Bounds on the strength of the ¹A₁ → ¹B₁ line of ClO₂⁺

ClO₂⁺ lies in the yz plane, with z pointing from Cl along the bisector of its two equal bonds. It has Cl–O = 1.45 Å and ∠OClO = 121°. Ĥ is the Coulomb Hamiltonian of 16 electrons (16 more are frozen) in 11 orbitals: 3b₂² 6a₁² 7a₁² 4b₂² 2b₁² 5b₂² 8a₁² 1a₂² of Hartree–Fock (RHF) in cc-pVDZ, and the 3 virtual combinations closest to the STO-3G space. Its rounded integrals define a finite-basis problem, not the continuum one. Energies are in mEh, with totals counted from E(RHF) = −608.546 Eh. The Fock levels are 3b₂ −1778 (76% on O), 6a₁ −1333 (55% on O), 7a₁ −1083 (55% on O), 4b₂ −1070 (79% on O), 2b₁ −1056 (63% on Cl), 5b₂ −882 (100% on O), 8a₁ −865 (82% on O), 1a₂ −821 (100% on O), 3b₁ −341 (63% on O), 9a₁ −28 (56% on O) and 6b₂ 84 (55% on Cl). Percentages are uncertified weights of orbitals on sets of like atoms and, below, of vectors in excitations i → a of the RHF determinant (only the largest are listed). The active orbitals are then relaxed to minimize the mean energy of the two states below (CASSCF), and keep their names.

ψ₀ is the lowest of 2351 ¹A₁ states and ψ₁ the lowest of 2224 ¹B₁ states (in C₂v), ω above it. Bound T = |⟨ψ₁|Σx|ψ₀⟩|, with the sum over electrons, in bohr, and this component's oscillator strength f = ⅔ωT² (ω in Eh), given sharp floors under the next level of each symmetry. The trial pairs φ₀, φ₁ start from the determinant with RHF's occupations and its best combination of single excitations (rank 0/1), and are improved by the Ritz method in their Krylov spaces. Bounds are rounded outwards. Widths are taken from the printed bounds; other table entries, intermediate steps and diagnostics use unrounded values.

As an exception, the bounds on f come from the printed ones on T and ω. The sines s₀ and s₁ and the margin e are rounded up, and the percentage after “at least” down.

ψ₁ is 77% 8a₁ → 3b₁ and 8.1% 5b₂ 1a₂ → 3b₁². The second levels, rounded down and proved by untimed Cholesky factorizations, are β = 37 for ¹A₁ (53% 8a₁² → 3b₁²) and 85 for ¹B₁ (42% 5b₂ 1a₂ → 3b₁²). Filling the highest eigenvalues of x in these orbitals, 0.85, 0.66, 0.27, 0, 0, 0, 0 and 0, with 16 electrons gives ‖Σx‖ ≤ 3.6.

A trial state with mean energy E and spread σ is within an angle tan θ ≤ σ/(β − E) of its target; call the resulting sines s₀ and s₁. Let t = |⟨φ₁|Σx|φ₀⟩|, and let Δ_j = √(‖Σx φ_j‖² − t²) be the size of whatever else the operator makes of φ_j. Splitting each ψ along and across its φ, Cauchy–Schwarz puts T within e = s₁Δ₀ + s₀Δ₁ + s₀s₁‖Σx‖ of t cos θ₀ cos θ₁.

At Krylov 16, tan θ₀ ≤ 1.591/(37 + 195.892) and tan θ₁ ≤ 4.199/(85 + 77.419), so s₀ = 0.00684 and s₁ = 0.0259. There t = 0.08445, Δ₀ = 1.04 (70% 6a₁ → 3b₁ and 10% 2b₁ → 9a₁) and Δ₁ = 0.846 (51% 6a₁ 8a₁ → 3b₁² and 14% 2b₁ 8a₁ → 3b₁ 9a₁). So e = 0.0259×1.04 + 0.00684×0.846 + 0.00684×0.0259×3.6 ≈ 0.034, and T lies between 0.9996×0.08445 − e and 0.08445 + e, in [0.051, 0.118]. Temple's corrections σ²/(β − E) are 0.0109 and 0.109, which put ω in [118.36, 118.49] about E₁ − E₀ = 118.472.
trial pair | dimensions | ms | t | Δ₀ | Δ₁ | s₀ | s₁ | T | ω | f
rank 0/1 | 1/5 | 0.5 | 0.1269 | 1.11 | 0.897 | no bound, as E > β | – | – | – | –
Krylov 2 | 2/2 | 18 | 0.1134 | 1.06 | 0.874 | 0.864 | 0.920 | [0, 4.8] | [−501, 628] | ≤ 9.7
Krylov 4 | 4/4 | 35 | 0.09846 | 1.04 | 0.857 | 0.513 | 0.585 | [0, 2.3] | [39, 196] | [0, 0.70]
Krylov 6 | 6/6 | 53 | 0.08654 | 1.04 | 0.852 | 0.302 | 0.371 | [0, 1.2] | [94, 143] | [0, 0.14]
Krylov 8 | 8/8 | 72 | 0.07957 | 1.04 | 0.851 | 0.168 | 0.272 | [0, 0.67] | [106, 127] | [0, 0.039]
Krylov 12 | 12/12 | 110 | 0.08102 | 1.04 | 0.847 | 0.0307 | 0.0996 | [0, 0.23] | [117.0, 118.9] | [0, 0.0042]
Krylov 16 | 16/16 | 150 | 0.08445 | 1.04 | 0.846 | 0.00684 | 0.0259 | [0.051, 0.118] | [118.36, 118.49] | [0.00020, 0.00110]
Krylov 24 | 24/24 | 230 | 0.08588 | 1.04 | 0.846 | 0.000261 | 0.00151 | [0.0840, 0.0877] | [118.456, 118.458] | [0.000557, 0.000608]

At Krylov 24, 88% of e comes from the upper state's angle alone; the upper state is 162 below its β, and the lower one 233. T's interval, of first order in the errors, is 4.3% of its middle wide, while ω's, of second order, is 0.0017%. This space has no diffuse or outer correlating orbitals, so the real line can lie far from the model's. The starting pair gives f = 0.00109, at least 79% too high.